Delsarte–Yudin bounds for 123 particles on the sphere S² with the Yukawa repulsion exp(−12r)/r

N = 123 classical particles lie on the unit sphere in ℝ³, and r is the chord between two. The energy E sums exp(−12r)/r over all 7503 pairs, and E₀ is its minimum.

Bounds are rounded outwards (lower ones down, upper ones up). Gaps come from the printed bounds, and shares of the gap are rounded so that they add up.

Write exp(−12r)/r as f(t), with t = x·y = 1 − r²/2. The zonal polynomials of S² are P₁ = t, P₂ = (3t² − 1)/2, P₃ = (5t³ − 3t)/2, P₄ = (35t⁴ − 30t² + 3)/8, P₅ = (63t⁵ − 70t³ + 15t)/8, P₆ = (231t⁶ − 315t⁴ + 105t² − 5)/16, P₇ = (429t⁷ − 693t⁵ + 315t³ − 35t)/16, … By the addition theorem, each structure factor S_k = 1 + (2/123) Σ_pairs P_k(t) is a sum of squares. For h = Σ c_k P_k,
E = 7564.5 c₀ − 61.5 h(1) + Σ_pairs (f − h) + 61.5 Σ_(k≥1) c_k S_k,
so E₀ ≥ 7564.5 c₀ − 61.5 h(1) if h ≤ f and c₁, c₂, … ≥ 0.

Where should h touch f? The uniform moments are ⟨t^j⟩ = 0, 1/3, 0, 1/5, 0, 1/7, 0, 1/9, 0, … If S₁ to S_m vanished, a particle's 122 partners would have Σ t^j = 123⟨t^j⟩ − 1 = −1, 40, −1, 118/5, −1, 116/7, −1, 38/3, −1, … up to j = m. Rule m, the Gauss or Radau quadrature for these sums, puts w partners at each root t of a polynomial. As f's derivatives are nonnegative, its Hermite interpolant there is an h ≤ f. Each has c_k ≥ 0, and proves E₀ ≥ 61.5 Σ w f. The last column is the rule's own 1 + Σ w P_(m+1)(t), which no real configuration can make negative. The table skips some m, and its entries are calculated from the unrounded t and w.
m | polynomial | t (w) | f(t) | lower bound | S_(m+1)
1 | 122t + 1 | −0.008 (122) | 2.801×10⁻⁸ | 0.0002 | −60
2 | (t + 1)(121t − 39) | −1 (30.49), 0.322 (91.51) | 1.888×10⁻¹¹, 7.357×10⁻⁷ | 0.004 | −66
3 | 119t² + 2t − 39 | −0.581 (60.98), 0.564 (61.02) | 3.041×10⁻¹⁰, 1.459×10⁻⁵ | 0.05 | −46
4 | (t + 1)(195t² − 74t − 39) | −1 (13.55), −0.296 (62.49), 0.676 (45.96) | 1.888×10⁻¹¹, 2.527×10⁻⁹, 7.866×10⁻⁵ | 0.2 | −49
7 | 3745t⁴ + 140t³ − 3150t² − 60t + 309 | −0.862 (21.19), −0.346 (39.72), 0.327 (39.74), 0.844 (21.36) | 4.530×10⁻¹¹, 1.710×10⁻⁹, 7.763×10⁻⁷, 0.002212 | 2.9 | −33
13 | degree 7 | −0.950 (7.85), −0.745 (16.95), −0.415 (23.14), −0.015 (25.34), 0.386 (23.17), 0.717 (17.07), 0.927 (8.49) | 2.588×10⁻¹¹, 9.809×10⁻¹¹, 1.019×10⁻⁹, 2.644×10⁻⁸, 1.506×10⁻⁶, 0.0001607, 0.02661 | 14.05 | −22
19 | degree 10 | −0.976 (3.8), −0.875 (8.53), …, 0.607 (13.95), 0.806 (10.4), 0.941 (6.05) | 2.196×10⁻¹¹, 4.180×10⁻¹¹, …, 2.703×10⁻⁵, 0.0009158, 0.04695 | 18.073 | −2.1
20 | degree 11 | −1 (0.68), −0.958 (4.5), …, 0.608 (13.85), 0.807 (10.37), 0.941 (6.04) | 1.888×10⁻¹¹, 2.460×10⁻¹¹, …, 2.760×10⁻⁵, 0.0009229, 0.04702 | 18.081 | 17
At m = 21, the rule has a root outside (−1, 1). Rule 20 has S₂₂ = 14, S₂₃ = −15, S₂₄ = 1.0, S₂₅ = −1.2, S₂₆ = −0.14.

For an explicit h of degree 7, round the nodes to −0.9, −0.9, −0.3, −0.3, 0.3, 0.3, 0.8, 0.8 (doubled where h is tangent). Calculated unrounded and shown to 5 decimals (or to one digit where that would give 0), f's divided differences are
order 0: 4×10⁻¹¹, 4×10⁻¹¹, 2×10⁻⁹, 2×10⁻⁹, 6×10⁻⁷, 6×10⁻⁷, 0.0008, 0.0008
order 1: 2×10⁻¹⁰, 4×10⁻⁹, 2×10⁻⁸, 1×10⁻⁶, 0.00001, 0.0016, 0.01717
order 2: 6×10⁻⁹, 3×10⁻⁸, 2×10⁻⁶, 0.00001, 0.00318, 0.03115
order 3: 3×10⁻⁸, 1×10⁻⁶, 0.00001, 0.00289, 0.05593
order 4: 1×10⁻⁶, 0.00001, 0.00261, 0.04822
order 5: 0.00001, 0.00153, 0.04146
order 6: 0.0009, 0.02349
order 7: 0.01329
h = 4×10⁻¹¹ + (2×10⁻¹⁰)(t + 0.9) + (6×10⁻⁹)(t + 0.9)² + (3×10⁻⁸)(t + 0.9)²(t + 0.3) + (1×10⁻⁶)(t + 0.9)²(t + 0.3)² + 0.00001(t + 0.9)²(t + 0.3)²(t − 0.3) + 0.0009(t + 0.9)²(t + 0.3)²(t − 0.3)² + 0.01329(t + 0.9)²(t + 0.3)²(t − 0.3)²(t − 0.8)
= −0.00006 − 0.00005t + 0.00154t² + 0.00133t³ − 0.01042t⁴ − 0.00914t⁵ + 0.01419t⁶ + 0.01329t⁷
= 0.00039 + 0.00126 P₁ + 0.00182 P₂ + 0.00211 P₃ + 0.00204 P₄ + 0.00156 P₅ + 0.00098 P₆ + 0.0005 P₇.
Here f − h = (t + 0.9)²(t + 0.3)²(t − 0.3)²(t − 0.8)² f⁽⁸⁾(ξ)/40320 ≥ 0, h(1) = 0.01066 and E₀ ≥ 2.

Rule 20 violates S₂₃ ≥ 0. Linear programs go further, with h ≤ f proved in interval arithmetic.
degree | k > 20 held at S_k ≈ 0 | nearest shells t (w) with w ≥ 0.01, uncertified | lower bound | next S_k ≤ −0.002 (k ≤ 50) | seconds
23 | 23 | 0.609 (13.76), 0.807 (10.34), 0.941 (6.04) | 18.086 | S₂₄ = −7.3 | 0.2
24 | 23, 24 | 0.61 (13.66), 0.807 (10.32), 0.941 (6.03) | 18.089 | S₂₅ = −11 | 0.2
25 | 23, 24, 25 | 0.616 (13.08), 0.808 (10.19), 0.941 (6.02) | 18.109 | S₂₆ = −8.2 | 0.2
26 | 23, 24, 25, 26 | 0.621 (12.38), 0.809 (10.12), 0.941 (6.01) | 18.116 | S₂₇ = −11 | 0.2
50 | 22, 23, 24, 25, 26, 27, 28, 29, 30, 31, 32, 33, 34, 35, 38, 39, 40, 44, 45, 46, 47, 48, 49, 50 | 0.773 (5.59), 0.829 (5.6), 0.942 (5.87) | 18.228 | – | 0.5

The best of 1000 numerical descents has, numerically, the point group C2v, 39 kinds of site and the Delaunay coordinations 5 (×14), 6 (×107), 7 (×2), with t from −1 to 0.951. Its verified energy gives 18.228 ≤ E₀ ≤ 18.575. Relative to the upper bound, the gap is 100% at degree 1, 100% at 2, 100% at 3, 99% at 4, 84% at 7, 24% at 13, 2.7% at 19, 2.7% at 20, 2.6% at 23, 2.6% at 24, 2.5% at 25, 2.5% at 26 and 1.9% at 50.

Of the remaining gap of 0.347, Σ (f − h) supplies 53.2% (all shares are uncertified, and from unrounded values). Here the trial's pairs are assigned to the relaxed optimum's nearest shell in t, for the first 7 of 23:
r | partners, relaxed | partners, trial | share of gap
0.342 | 5.87 | 5.9 | 49.5%
0.585 | 5.60 | 5.79 | 3.1%
0.673 | 5.59 | 5.63 | 0.4%
0.876 | 10.3 | 10.34 | 0.2%
0.984 | 5.02 | 5.35 | under 0.1%
1.091 | 1.73 | 2.65 | under 0.1%
1.151 | 11.7 | 10.28 | under 0.1%
The S_k supply 46.8%, with 21.9% from those that the next table leaves out. Forbidding P_k at degree 50 adds the last column to the relative gap. A 0 means zero within the solvers' tolerance.
k | c_k | relaxed S_k | trial S_k | share of gap | loss
1 | 0.0183 | 0 | 2.4×10⁻⁵ | under 0.1% | 98%
2 | 0.0288 | 0 | 3.9×10⁻⁵ | under 0.1% | 98%
16 | 0.00431 | 0 | 0.057 | 4.4% | 8.0%
18 | 0.00101 | 0 | 0.069 | 1.3% | 1.9%
19 | 0.000290 | 0 | 0.31 | 1.6% | 0.42%
20 | 0 | 6.5 | 12 | 0% | 0
21 | 0 | 11 | 0.79 | 0% | 0
22 | 0.000160 | 0 | 3.4 | 9.8% | 0.066%
23 | 0.000375 | 0 | 0.13 | 0.9% | 0.43%
24 | 0.000571 | 0 | 0.68 | 6.9% | 0.39%

No slack term can exceed the gap, so a ground state has every r ≥ 0.18 (by interval bounds on the last f − h; the trial's least is 0.312) and S₁ ≤ 0.347/(61.5c₁) ≤ 0.31, or |Σx| ≤ 6.2.